Is there a bond in the 8kπ state of BH⁵⁺?

An electron in ℝ³ has H = −½Δ − 5/r_A − 1/r_B in atomic units, with A and B fixed R apart. In ξ = (r_A+r_B)/R and η = (r_B−r_A)/R, the level that becomes 8k in the united atom, 8kπ, has axial angular momentum m = 1, no node in ξ and 6 nodes in η. With its energy E(R), does W = E + 5/R have a well, or dip under its limit at infinite R?

Bounds are rounded outwards (lower ones down, upper ones up), with the well's depth rounded down and distances after "good to" up. The percentage comes from the printed numbers.

The levels 2pπ, 3dπ, … differ only in η nodes and never cross. At large R the first 6 go to A's n = 2 to 7, so 8kπ ends at −25/128 on A, with n = 8 and parabolic numbers n₁ = 0, n₂ = 6. There W ≈ −25/128 + 4/R − 72/(5R²) − 4896/(25R³) (uncertified), which repels at long range through the charges 1 and 4 of the fragments.

With E = −2p²/R², 2r_Ar_B(H−E) is the sum of X = −∂(ξ²−1)∂ + 1/(ξ²−1) + p²(ξ²−1) − 6Rξ on ξ > 1 and Y = −∂(1−η²)∂ + 1/(1−η²) + p²(1−η²) − 4Rη on |η| < 1. X's lowest eigenvalue α and Y's seventh β grow with p and cancel at the level, so 8kπ lies above a trial energy exactly when α + β > 0 there. On Laguerre and Legendre series, X and Y are diagonal plus a sum of squares. Dropping the squares beyond a cut gives exact floors under α and β, and zeroing the coefficients beyond it gives ceilings.
An uncertified scan of the curve suggests three distances, and their energies the trial value W = −0.126, where p² = 2.5R + 0.063R²:
R = 20, p² ≈ 75.200: α ≥ −100 and β ≥ 107, so α + β ≥ 7.
R = 30, p² ≈ 131.70: α ≤ −149.98 and β ≤ 149.90, so α + β ≤ −0.08.
R = 40, p² ≈ 200.80: α ≥ −200.38 and β ≥ 200.58, so α + β ≥ 0.2.
So W is under −0.126 at 30 but above it at 20 and 40, and has a minimum between. Shorter cuts at N Laguerre and L Legendre terms show how many that takes:
N | L | W(20) ≥ | W(30) ≤ | W(40) ≥ | well? | time
2 | 12 | −0.1257 | −0.1044 | −0.6825 | undecided | 6 ms
2 | 14 | −0.1084 | −0.1223 | −0.4057 | undecided | 7 ms
2 | 16 | −0.1032 | −0.1256 | −0.2663 | undecided | 7 ms
2 | 18 | −0.1030 | −0.1258 | −0.1352 | undecided | 7 ms
3 | 18 | −0.0840 | −0.1263 | −0.1255 | yes | 6 ms
4 | 20 | −0.0835 | −0.1263 | −0.1254 | yes | 8 ms

Closer triples narrow it. W(30) is at least 0.00073 under W(28) and 0.00019 under W(32). W(30) is at least 4.0×10⁻⁶ under W(29.8) and 3.2×10⁻⁶ under W(30.2). W(30) is at least 5.5×10⁻⁸ under W(29.98) and 1.7×10⁻⁸ under W(30.02). So a minimum lies within 0.02 of 30, where W ≤ −0.12636.

Here are more enclosures along 8kπ. The kinetic energy T, and W's slope, which the virial theorem gives as −(W+T)/R from unrounded values, are uncertified.
R | E | W + 25/128 | T | slope
18 | [−0.3365, −0.3364] | [0.1365, 0.1367] | 0.326 | −0.015
24 | [−0.3212, −0.3211] | [0.0824, 0.0826] | 0.235 | −0.0051
30 | [−0.2931, −0.2930] | [0.0688, 0.0690] | 0.126 | −9×10⁻⁷
38 | [−0.2571, −0.2570] | [0.0697, 0.0699] | 0.123 | 7.3×10⁻⁵
51.4 | [−0.2224, −0.2223] | [0.0701, 0.0703] | 0.125 | 2×10⁻⁶
75 | [−0.2118, −0.2117] | [0.0501, 0.0503] | 0.191 | −0.00062

To cover the gaps between these points, note that the product RE falls as R grows, with slope −T. So a floor under E at R keeps W ≥ −0.1275 inwards as far as (RE + 5)/(−0.1275):
E(51.4) ≥ −0.2224 gives RW ≥ −6.43136, good to 50.45.
E(50.45) ≥ −0.2242 gives RW ≥ −6.31089, good to 49.5.
E(49.5) ≥ −0.2261 gives RW ≥ −6.19195, good to 48.57.
E(48.57) ≥ −0.2281 gives RW ≥ −6.078817, good to 47.68.
E(47.68) ≥ −0.23 gives RW ≥ −5.9664, good to 46.8.
E(46.8) ≥ −0.232 gives RW ≥ −5.8576, good to 45.95.
E(45.95) ≥ −0.234 gives RW ≥ −5.7523, good to 45.12.
E(45.12) ≥ −0.236 gives RW ≥ −5.64832, good to 44.31.
E(44.31) ≥ −0.2381 gives RW ≥ −5.550211, good to 43.54.
E(43.54) ≥ −0.2401 gives RW ≥ −5.453954, good to 42.78.
In all, 53 steps reach 0, the shortest 0.25 long at R = 30.6. W ≥ −0.1266 takes 122 steps (0.9 s). W ≥ −0.1264 takes 286 steps (2.2 s).

So the least W for R ≤ 51.4 is in [−0.1264, −0.12636], a gap of 3.1% of the depth 0.00129 that comes next. Leaving the well outwards costs at least 0.00129 hartree, as W(51.4) ≥ −0.12507. Its bottom is at least 0.068 above −25/128, so this well is only metastable.